The dipole moment μ_z of borole from density matrices under an energy cap

Borole, C₄H₅B, is the planar ring BH–CH–CH–CH–CH, numbered 1 to 5 in that order. The ring atoms lie on a circle in the yz plane, with z pointing from its centre to B1 and numbers increasing from +z towards +y, and outside bonds are radial. Its bonds, and their symmetric copies, are B1–C2 = 1.59, C2–C3 = 1.35, C3–C4 = 1.51, B–H = 1.19 and C–H = 1.09 Å. Ĥ is the Coulomb Hamiltonian of 4 π electrons (30 more are frozen) in 5 orbitals: π₁² π₂² of Hartree–Fock (RHF) in cc-pVDZ, and the 3 virtual π combinations closest to the STO-3G space. Its rounded integrals define a finite-basis problem, not the continuum one. Energies are in mEh, with totals counted from E(RHF) = −179.020 Eh. The Fock levels are π₁ −452 (28% each on C3 and C4), π₂ −310 (31% each on C2 and C5), π₃ 118 (46% on B1), π₄ 368 (31% each on C3 and C4) and π₅ 375 (48% on B1). Percentages are uncertified weights of orbitals on atoms and, below, of vectors in excitations i → a of the RHF determinant (only the largest are listed).

ψ is the lowest of 28 ¹A₁ states (in C₂v), and A is the dipole moment μ_z, Σqz over all charges q, about the centre of nuclear charge (in D). Operators are projected on these states. Enclose ⟨A⟩ in ψ by semidefinite programs over the 106 elements of the one- and two-electron density matrices, given the electron number N, the spin S and an upper bound U on the energy. Bounds are rounded outwards. Widths are taken from the printed bounds; other table entries, intermediate steps and diagnostics use unrounded values.

The one-electron matrix of A has the rounded eigenvalues −6.52, −1.59, −1.57, 4.33, 4.36, and the frozen electrons add −4.95. Filling the unrounded ones from either end with 2 pairs gives A₋ = −21.2 ≤ A ≤ A₊ = 12.5. Shell by shell, RHF gives −4.954 (frozen electrons) + 2×1.440 (π₁) + 2×0.626 (π₂) ≈ −0.82. Every state has ⟨O†O⟩ ≥ 0 for O ~ aa (D), a†a† (Q) and a†a (G), and ⟨O†O + OO†⟩ ≥ 0 for aaa (T1) and a†aa (T2). For O ~ a†a that keep its spin and spatial symmetry, the eigenstate ψ also obeys 4 Brillouin equations ⟨[Ĥ, O]⟩ = 0 (B) and, being the lowest, stability, ⟨[O†, [Ĥ, O]]⟩ ≥ 0 (St). So ⟨A⟩ lies between the extremes of A over all density matrices that pass these tests and have ⟨Ĥ⟩ ≤ U; no gap is needed. With U = −53.13, from full CI, verified dual solutions give these intervals, whose widths are in units of 0.171, the distance from RHF's −0.823 to the uncertified true −0.652:
conditions | largest block | seconds | energy ≥ | ⟨A⟩ | width
D and occupations ≤ 2 | 9 | 0.20 | −438 | [−11.8, 9.0] | 120
DQ | 9 | 0.16 | −89 | [−3.7, 1.9] | 33
DQG | 13 | 0.35 | −54.04 | [−1.11, −0.23] | 5.1
DQG + B | 13 | 0.33 | −54.04 | [−0.77, −0.57] | 1.2
DQG + T1 + T2 | 63 | 1.8 | −53.144 | [−0.71, −0.59] | 0.70
DQG + T1 + T2 + B | 63 | 1.7 | −53.144 | [−0.662, −0.642] | 0.12

B removes 77% of the DQG width. It cannot raise the energy bound, since the relaxed set is closed under orbital rotations. T1 and T2 take the distance from that bound to U from 0.91 to 0.014, for which a square-root law predicts a width of 0.88×√(0.014/0.91) ≈ 0.11; it is 0.12. Keeping occupations between 0 and 2, DQG + B gives [−1.44, −0.54] without D, [−0.78, −0.57] without Q and [−2.4, 0.0] without G.

On states of this N and S, with the squares O†O sorted by O's spin, the DQG certificates read, with rounded multipliers, A + 1.11 ⪰ 0.247(U − Ĥ) + squares, whose mean in ψ includes 66% from singlet G, 11% from triplet G and 11% from triplet D; and −0.23 − A ⪰ 0.239(U − Ĥ) + squares, whose mean in ψ includes 65% from singlet G, 13% from triplet G and 13% from singlet D. DQG's extreme one-electron density matrices (uncertified) differ most in:
element | of A | at the minimum | in ψ | at the maximum
π₁–π₃ | 3.3 | −0.042 | 0.0004 | 0.047
π₂–π₄ | 2.87 | −0.008 | 0.022 | 0.041
π₂ | 0.63 | 1.908 | 1.909 | 1.903
π₄ | 2.15 | 0.054 | 0.056 | 0.058
The minimum has |⟨[Ĥ, O]⟩| = 51 for the rotation of π₁ into π₃, and a violated doublet T2 condition, led by a†(π₂) a(π₃) a(π₁). The maximum has |⟨[Ĥ, O]⟩| = 50 for the rotation of π₁ into π₃, and a violated doublet T2 condition, led by a†(π₂) a(π₃) a(π₁).

Looser caps give these intervals, beside the extremes over genuine states under the same cap:
cap U | all ¹A₁ states (uncertified) | DQG | DQG + B | DQG + B + St
none | – | [−21.2, 12.5] | [−20.1, 7.7] | [−13.3, 3.6]
0 (RHF) | [−4.2, 2.5] | [−4.4, 2.6] | [−2.3, 0.0] | [−2.3, 0.0]
−51.3 (CISD) | [−1.3, −0.04] | [−1.5, 0.1] | [−0.86, −0.52] | [−0.86, −0.52]
−53.13 (full CI) | [−0.698, −0.606] | [−1.11, −0.23] | [−0.77, −0.57] | [−0.77, −0.57]

Under the RHF and CISD caps, DQG + B gives a narrower interval than perfect knowledge of which density matrices belong to states would. With no cap, B and St leave 50% of DQG's interval, and B alone 82%. The RHF value, −0.8228, is first excluded by DQG + B, and DQG + T1 + T2 + B proves that correlation in this space raises ⟨A⟩ by 0.160 to 0.181 D. ⟨A⟩ is negative, as DQG is the first to prove.